The 4fφ level of SN²²⁺ at R = 2 bohr

An electron in ℝ³ has H = −½Δ − 16/r_A − 7/r_B in atomic units, with A and B fixed 2 apart. In ξ = (r_A+r_B)/2 and η = (r_B−r_A)/2, 4fφ has axial angular momentum m = 3, no node in ξ and no node in η. We enclose the 4fφ eigenvalue E.

Bounds are rounded outwards (lower ones down, upper ones up). Gaps and percentages come from the printed numbers, unless stated otherwise.

At R = 0 the level is the 4f state of charge 23, at −529/32. At large R, 4fφ becomes A's n = 4 parabolic state with n₁ = 0, n₂ = 0, at −8.

With E = −(1/2)p², 2r_Ar_B(H−E) splits into
X = −∂(ξ²−1)∂ + 9/(ξ²−1) + p²(ξ²−1) − 46ξ on ξ > 1 and Y = −∂(1−η²)∂ + 9/(1−η²) + p²(1−η²) − 18η on |η| < 1.
Let α be X's lowest eigenvalue, and β Y's lowest. Both grow with p, and they cancel at the p of 4fφ. So any p and λ with α ≥ λ ≥ −β prove E ≥ −(1/2)p², and the reverse inequalities prove the reverse.

For a lower bound take p = 4.77 and λ = −24, and put ν = 46/2p = 2300/477 and x = 9.54(ξ−1). Expand in Laguerre functions, f = x^(3/2) e^(−x/2) Σ cₖLₖ⁽³⁾(x), whose squared norms go as the binomials C(k+3,3). X is the diagonal 19.08(k+2) − ν(ν−1) − 46, plus D†D with D = x d/dx + x/2 − 1823/477, minus 42.93/(x+19.08). D†D is a sum of squares that link neighbouring k. The last term is −9/4 plus more squares, since f²x/(x+19.08) is the minimum of (f−d)² + xd²/19.08 over a second series d with coefficients dₖ. Dropping the squares that reach k ≥ 2 can only lower X + 24. It leaves a diagonal tail ≥ 33.6 and this form, exact in the proof and rounded here:
−4.518c₀² + 58.25c₁² + (2.322c₀ + 4c₁)² + 2.25(c₀ − d₀)² + 9(c₁ − d₁)² + 0.4717(d₀ − d₁)².
Gaussian elimination, here and below on the exact form, gives the pivots 2.72 (d₀), 1.26 (c₀), 9.27 (d₁), 10.9 (c₁). Each negative one counts an eigenvalue under λ, and with no negative pivot, α ≥ −24.

On series Σ (2l+1)uₗPₗ⁽³⁾(η) of associated Legendre functions, Y − 24 has the form Σ C(l+3,6)[(2l+1)(l²+l−42)uₗ² + 18(l+4)(uₗ−uₗ₊₁)² + 22.7529(l+4)(l+5)(uₗ−uₗ₊₂)²/(2l+3)]. Dropping the squares that reach l ≥ 9 leaves a tail ≥ 48 and this symmetric 6×6 band matrix:
l | diagonal | to l+1 | to l+2 | pivot
3 | 57.57 | −126 | −141.6 | 57.6
4 | 790.5 | −1008 | −1042 | 515
5 | 6400 | −4536 | −4411 | 2678
6 | 34714 | −15120 | −14016 | 13219
7 | 105211 | −41580 | – | 42859
8 | 291216 | – | – | 161401
With no negative pivot, β ≥ 24 and E ≥ −(1/2)(4.77)² ≥ −11.38.

For an upper bound keep every square, but set the coefficients with k ≥ 2 or l ≥ 9 to zero, which can only raise α and β. At p = 4.72, λ = −24.2 and ν = 575/118, X + 24.2 gives
−5.162c₀² + 54.87c₁² + (2.373c₀ + 4c₁)² + 4(1.373c₁)² + 2.25(c₀ − d₀)² + 9(c₁ − d₁)² + 0.4767(d₀ − d₁)² + 2.383d₁²,
which is about −1.6 at (d₀, c₀, d₁, c₁) = (5, 7, 0, −1), so α < −24.2. Y − 24.2 gives Σ C(l+3,6)[(2l+1)(l²+l−42.2)uₗ² + 18(l+4)(uₗ−uₗ₊₁)² + 22.2784(l+4)(l+5)(uₗ−uₗ₊₂)²/(2l+3)], which is about −86226 at (u₃, u₄, u₅, u₆, u₇, u₈) = (200, 67, 20, 5, 1, 0). So β < 24.2 and E < −11.13.

Keeping N Laguerre and L Legendre terms, and tuning p, gives these bounds on E. The spreads are the distances between the two bounds on α, and on β, at the true p.
N | L | α spread | β spread | lower | upper | gap/(−E) | time
0 | 0 | – | – | −28.6 | none | – | 6 ms
2 | 2 | 0.1 | 27 | −23.3 | −10.4 | 115% | 7 ms
2 | 4 | 0.1 | 7 | −13.9 | −11.1 | 25% | 7 ms
2 | 6 | 0.1 | 0.2 | −11.292 | −11.227 | 0.58% | 7 ms
3 | 8 | 6×10⁻⁵ | 0.001 | −11.23444 | −11.23415 | 0.0026% | 8 ms
3 | 10 | 6×10⁻⁵ | 3×10⁻⁶ | −11.234182 | −11.234165 | 0.00015% | 7 ms
4 | 10 | 9×10⁻⁸ | 3×10⁻⁶ | −11.23417001 | −11.23416913 | 7.8×10⁻⁶% | 7 ms
The first row, with no squares, solves 8p + 23/p − 529/p² = 54.25. With long cuts but one whole group of squares omitted, the bound is −18.7 without p²(1−η²) (66% too low), −13.9 without 18(1−η) (24% too low), −12.21 without D†D (8.7% too low) and −11.35 without the differences of the dₖ (1.0% too low).

Uncertified, the eigenfunctions of X and Y for 4fφ have ⟨ξ⟩ = 1.527, ⟨ξ²⟩ = 2.396, ⟨η⟩ = 0.555 and ⟨η²⟩ = 0.357. So ⟨1/r_A⟩ = (1.527 + 0.555)/(2.396 − 0.357) = 1.02, ⟨1/r_B⟩ = (1.527 − 0.555)/(2.396 − 0.357) = 0.477. Their unrounded values give ⟨−½Δ⟩ = 8.44 and, by the virial theorem, dE/dR = 1.4.

Stretching SN²²⁺ in 4fφ, cuts that reach a gap of 0.01% before rounding give:
R | p | N | L | E
1 | 2.6 | 3 | 6 | [−13.408, −13.407]
2 | 4.7 | 3 | 8 | [−11.235, −11.234]
3 | 6.8 | 3 | 10 | [−10.244, −10.243]
5 | 11 | 3 | 13 | [−9.3782, −9.3779]
8 | 17 | 3 | 16 | [−8.8697, −8.8691]
15 | 31 | 2 | 23 | [−8.4663, −8.4657]